When does the tail 1/r³ + 1/r⁴ outside a hard core first bind in the s wave? Pointwise and averaged bounds

Take H = −∇² − g v(r) (ħ = 1, mass ½) in the continuum in three dimensions, with v(r) = 1/r³ + 1/r⁴ outside a hard core at r = 1, where the wavefunction vanishes. Bound states with ℓ = 0 appear at g = g₁, g₂, …. Write the radial function at zero energy as f/r, and bound g₁ by iterating from f₀ = 1. Compare the start 1 − 1/r⁴, and the case of ℓ = 1.

Bounds are rounded outwards (lower ones down, upper ones up), and Temple's parameter ρ is rounded down. Errors and gaps come from the printed numbers.

Let h = Gf be the bounded solution of −h″ = v f with h(1) = 0. G has a positive kernel and eigenvalues 1/gⱼ, so g₁ lies between the extremes of f/Gf for any positive f (Collatz–Wielandt). Put fₙ₊₁ = Gfₙ.

v f₀ = 1/r³ + 1/r⁴
f₁ = 2/3 − 1/(2r) − 1/(6r²)
f₀/f₁ has its minimum 1/(2/3) = 3/2 = 1.5 at r = ∞, and diverges at r = 1. Indeed f₀ − (3/2)f₁ = z(3 + z)/4 ≥ 0, with z = 1/r.
v f₁ = 2/(3r³) + 1/(6r⁴) − 2/(3r⁵) − 1/(6r⁶)
f₂ = 107/360 − 1/(3r) − 1/(36r²) + 1/(18r³) + 1/(120r⁴)
f₁/f₂ has its minimum (2/3)/(107/360) = 240/107 ≈ 2.2430 at r = ∞, and has its maximum, from the slopes, (5/6)/(17/90) = 75/17 ≈ 4.4118 at r = 1. Indeed f₁ − (240/107)f₂ = z(1 − z)(159 + 92z + 12z²)/642 ≥ 0, with z = 1/r.
v f₂ = 107/(360r³) − 13/(360r⁴) − 13/(36r⁵) + 1/(36r⁶) + 23/(360r⁷) + 1/(120r⁸)
f₃ = 4393/37800 − 107/(720r) + 13/(2160r²) + 13/(432r³) − 1/(720r⁴) − 23/(10800r⁵) − 1/(5040r⁶)
f₂/f₃ has its minimum (107/360)/(4393/37800) = 11235/4393 ≈ 2.5575 at r = ∞, and has its maximum, from the slopes, (17/90)/(107/1680) = 952/321 ≈ 2.9657 at r = 1. Then f₄ is found in the same way, but not written out.

G is symmetric, so aᵢ₊ⱼ = ∫₁^∞ v fᵢ fⱼ dr depends only on i + j, and each aₖ/aₖ₊₁ is a Rayleigh quotient above g₁.
a₀ = 1/2 + 1/3 = 5/6 ≈ 0.8333333
a₁ = 1/3 + 1/18 − 1/6 − 1/30 = 17/90 ≈ 0.1888889, a₀/a₁ = 75/17 ≈ 4.411765
a₂ = 107/720 − 13/1080 − 13/144 + 1/180 + 23/2160 + 1/840 = 107/1680 ≈ 0.06369048, a₁/a₂ = 952/321 ≈ 2.965732
a₃ = 5183/226800 ≈ 0.02285273, a₂/a₃ = 14445/5183 ≈ 2.786996
a₄ = 7473647/898128000 ≈ 0.008321361, a₃/a₄ = 20524680/7473647 ≈ 2.746274

Temple's inequality needs a number ρ ≤ g₂. Here Tr G = ∫₁^∞ r v (1 − 1/r) dr = 2/3 ≈ 0.66667, so g₁ ≤ a₁/a₂ ≤ 2.966 gives g₂ ≥ 1/(2/3 − 1/2.966) ≥ 3.03. Likewise Tr G² = 3/20 = 0.15 gives g₂ ≥ 5.24. With ρ = 5.24, g₁ ≥ (ρaₖ₊₁ − aₖ)/(ρaₖ₊₂ − aₖ₊₁) if the numerator is positive, and k = 0 gives about 0.156444/0.144849. The row for fₙ gives the extremes of fₙ₋₁/fₙ, and then Temple's lower and Rayleigh's upper bound from the unrounded moments up to a₂ₙ, each pair with its relative gap.

iterate | least ratio | greatest | gap/g₁ | Temple | Rayleigh | gap/g₁
f₁ | 1.50 | none | open | 1.08 | 2.97 | 69%
f₂ | 2.24 | 4.42 | 80% | 2.701 | 2.747 | 1.7%
f₃ | 2.55 | 2.97 | 15% | 2.7290 | 2.7325 | 0.13%
f₄ | 2.674 | 2.787 | 4.1% | 2.73099 | 2.73128 | 0.011%

A validated node count gives 2.731172 < g₁ < 2.731173, and g₂ ≈ 9.293. Measured from the middle of that interval, the last step divided the least ratio's error by 3.2 and Rayleigh's by 12. Knowing g₂ ≥ 9.29 would raise Temple's bound at f₂ to 2.7291, and cut its error from 1.1% to 0.076%.

Starting instead from f₀ = 1 − 1/r⁴:
v f₀ = 1/r³ + 1/r⁴ − 1/r⁷ − 1/r⁸
f₁ = 64/105 − 1/(2r) − 1/(6r²) + 1/(30r⁵) + 1/(42r⁶)
f₀/f₁ has its minimum 1/(64/105) = 105/64 ≈ 1.6406 at r = ∞, and has its maximum, from the slopes, 4/(11/21) = 84/11 ≈ 7.6364 at r = 1. Indeed f₀ − (105/64)f₁ = z(1 − z)(105 + 140z + 140z² + 12z³ + 5z⁴)/128 ≥ 0, with z = 1/r.
v f₁ = 64/(105r³) + 23/(210r⁴) − 2/(3r⁵) − 1/(6r⁶) + 1/(30r⁸) + 2/(35r⁹) + 1/(42r¹⁰)
f₂ = 27653/105840 − 32/(105r) − 23/(1260r²) + 1/(18r³) + 1/(120r⁴) − 1/(1260r⁶) − 1/(980r⁷) − 1/(3024r⁸)
f₁/f₂ has its minimum (64/105)/(27653/105840) = 64512/27653 ≈ 2.3329 at r = ∞, and has its maximum, from the slopes, (11/21)/(589/3780) = 1980/589 ≈ 3.3616 at r = 1. Indeed f₁ − (64512/27653)f₂ = z(1 − z)(1225203 + 504644z − 247996z² − 360892z³ − 167321z⁴ − 18304z⁵ − 4480z⁶)/5807130 ≥ 0, with z = 1/r.
a₀ = 1/2 + 1/3 − 1/3 − 2/7 + 1/10 + 1/11 = 156/385 ≈ 0.4051948
a₁ = 247487/1891890 ≈ 0.1308147, a₀/a₁ = 766584/247487 ≈ 3.097472
a₂ ≈ 0.04629590, a₁/a₂ ≈ 2.825621
So a₁/a₂ gives g₁ ≤ 2.826, an error of 3.5% instead of 8.7%, and f₁/f₂ lies between 2.33 and 3.37, a gap of 38% instead of 80%.

For ℓ = 1, the radial function is f/r², −h″ + 2h′/r = v f with h(1) = 0, and aᵢ₊ⱼ = ∫₁^∞ v fᵢ fⱼ dr/r². From f₀ = 1:
v f₀ = 1/r³ + 1/r⁴
f₁ = 7/20 − 1/(4r) − 1/(10r²)
f₀/f₁ has its minimum 1/(7/20) = 20/7 ≈ 2.8571 at r = ∞, and diverges at r = 1. Indeed f₀ − (20/7)f₁ = z(5 + 2z)/7 ≥ 0, with z = 1/r.
v f₁ = 7/(20r³) + 1/(10r⁴) − 7/(20r⁵) − 1/(10r⁶)
f₂ = 1877/25200 − 7/(80r) − 1/(100r²) + 7/(360r³) + 1/(280r⁴)
f₁/f₂ has its minimum (7/20)/(1877/25200) = 8820/1877 ≈ 4.6990 at r = ∞, and has its maximum, from the slopes, (9/20)/(293/8400) = 3780/293 ≈ 12.901 at r = 1. Indeed f₁ − (8820/1877)f₂ = z(1 − z)(605 + 406z + 63z²)/3754 ≥ 0, with z = 1/r.
a₀ = 1/4 + 1/5 = 9/20 = 0.45
a₁ = 7/80 + 1/50 − 7/120 − 1/70 = 293/8400 ≈ 0.03488095, a₀/a₁ = 3780/293 ≈ 12.90102
a₂ = 1877/100800 − 41/15750 − 13/800 + 17/12600 + 29/10080 + 1/2520 = 2213/504000 ≈ 0.004390873, a₁/a₂ = 17580/2213 ≈ 7.943967
a₃ ≈ 0.00060904009, a₂/a₃ = 30672180/4254413 ≈ 7.209498
a₄ ≈ 0.000087016479, a₃/a₄ ≈ 6.999135
Tr G³ = 1669/504000 ≈ 0.0033115 and g₁ ≤ a₁/a₂ ≤ 7.944 allow ρ = 9.12. Temple's quotient at f₂ is about 0.00116357/0.000184550, so the moments give 6.30 ≤ g₁ ≤ 7.00, while f₁/f₂ lies between 4.69 and 12.91. These gaps are 10% and 119% of the node count's g₁ ≈ 6.883.